⁴⁶Ti in Elliott's model with Majorana exchange, spin–orbit coupling and pairing: Casimir bounds

⁴⁶Ti is modelled as two protons and four neutrons in the pf shell, a finite basis of ten oscillator orbitals, outside ⁴⁰Ca. In MeV,
H = −0.02 Q·Q − 0.5 M − 2 Σl·s − 0.2 P,
where Q = Σ √(16π/5) r²Y₂ is Elliott's quadrupole operator within the shell (oscillator length 1), M sums the exchange of positions over all pairs, Σl·s is the spin–orbit coupling, and P is isovector pairing, which has the eigenvalue 10 on one fully coherent L = S = 0 pair. Bound the ground-state energy E.

Bounds are rounded outwards (lower ones down, upper ones up). Gaps come from the printed numbers.

E is at least the sum of the terms' separate minima, which group theory bounds. Q·Q = 4C − 3L(L + 1) ≤ 4C, with the SU(3) Casimir C = λ² + μ² + λμ + 3λ + 3μ. The orbital symmetry is a Young diagram of 6 boxes, with at most four columns (for the four spin–isospin states), the first two holding at least 4. Its greatest C comes from giving its rows to orbitals (n_z, n_x, n_y) in an extreme order, with λ = Σ(n_z − n_x) and μ = Σ(n_x − n_y). For [4 2],
4·(3,0,0) + 2·(2,1,0) = (16, 2, 0), so (λ, μ) = (14, 2) and C = 276.
M is fixed by the diagram, as pairs in a row minus pairs in a column: 7 − 2 = 5.
The best eight of the nine diagrams are:
diagram | quanta | (λ, μ) | C | M | −0.08 C − 0.5 M
[4 2] | (16, 2, 0) | (14, 2) | 276 | 5 | −24.58
[4 1 1] | 4·(3,0,0) + (2,1,0) + (2,0,1) = (16, 1, 1) | (15, 0) | 270 | 3 | −23.1
[3 3] | 3·(3,0,0) + 3·(2,1,0) = (15, 3, 0) | (12, 3) | 234 | 3 | −20.22
[3 2 1] | 3·(3,0,0) + 2·(2,1,0) + (2,0,1) = (15, 2, 1) | (13, 1) | 225 | 0 | −18
[3 1 1 1] | 3·(3,0,0) + (2,1,0) + (2,0,1) + (1,2,0) = (14, 3, 1) | (11, 2) | 186 | −3 | −13.38
[2 2 2] | 2·(3,0,0) + 2·(2,1,0) + 2·(2,0,1) = (14, 2, 2) | (12, 0) | 180 | −3 | −12.9
[2 2 1 1] | 2·(3,0,0) + 2·(2,1,0) + (2,0,1) + (1,2,0) = (13, 4, 1) | (9, 3) | 153 | −5 | −9.74
[2 1 1 1 1] | 2·(3,0,0) + (2,1,0) + (2,0,1) + (1,2,0) + (1,1,1) = (12, 4, 2) | (8, 2) | 114 | −9 | −4.62

Next, l·s is 3/2 in f7/2, 1/2 in p3/2, −1 in p1/2 and −2 in f5/2. Filling in that order with protons and with neutrons, Σl·s ≤ [2·(3/2)] + [4·(3/2)] = 9. The SO(5) quasi-spin Casimir gives P = (6 − v)(40 − v)/8 + [t(t + 1) − T(T + 1)]/2, when v nucleons of isospin t are unpaired. For T ≥ 1, its greatest values are 29 at (v, t, T) = (0, 0, 1), 24 at (0, 0, 3), 19 at (2, 1, 1), 17 at (2, 1, 2) and 16 at (2, 0, 2). Together, E ≥ −24.58 − 2·9 − 0.2·29 = −48.38 MeV.

The density-matrix conditions DQG (⟨O†O⟩ ≥ 0 for O quadratic in the nucleon operators) and T1, T2 (⟨O†O + OO†⟩ ≥ 0 for cubic O), averaged over isospin with ⟨T²⟩ ≥ 2, treat the terms together. The caps Q·Q ≤ 1104, M ≤ 5, Σl·s ≤ 9 and P ≤ 29 can be added to them. Gaps to the best upper bound are shares of the quadrupole energy's cap, 22.08 MeV, and the relaxations' means are uncertified.
method | bound | gap | ⟨Q·Q⟩ | ⟨M⟩ | ⟨Σl·s⟩ | ⟨P⟩ | time
separate minima | ≥ −48.38 | 67% | – | – | – | – | –
DQG | ≥ −37.97 | 20% | 1012.74 | 4.22 | 5.52 | 22.85 | 0.3 s
DQG, caps | ≥ −37.97 | 20% | 1012.74 | 4.22 | 5.52 | 22.85 | 0.3 s
DQG, T1, T2 | ≥ −35.43 | 8.6% | 943.88 | 3.34 | 5.89 | 15.45 | 28 s
DQG, T1, T2, caps | ≥ −35.43 | 8.6% | 943.88 | 3.34 | 5.89 | 15.45 | 32 s
Hartree–Fock | ≤ −30.90 | – | 840.55 | 2.08 | 6.13 | 4.00 | 0.2 s
diagonalization | ≤ −33.53 | – | 899.58 | 2.75 | 6.04 | 10.50 | 7 s

With T1 and T2, the caps add nothing to these digits. In the best trial state, the terms fall short of their caps by 0.02·(1104 − 899.58) ≈ 4.09 MeV (Q·Q), 0.5·(5 − 2.75) ≈ 1.13 MeV (M), 2·(9 − 6.04) ≈ 5.92 MeV (Σl·s) and 0.2·(29 − 10.50) ≈ 3.70 MeV (P). In all, −35.43 ≤ E ≤ −33.53 MeV, with the lower bound from the row for DQG, T1 and T2, whose own certificate isn't printed. Since no other term can pass its cap, the ground state has ⟨Q·Q⟩ ≥ (33.53 − 0.5·5 − 2·9 − 0.2·29)/0.02 ≥ 361.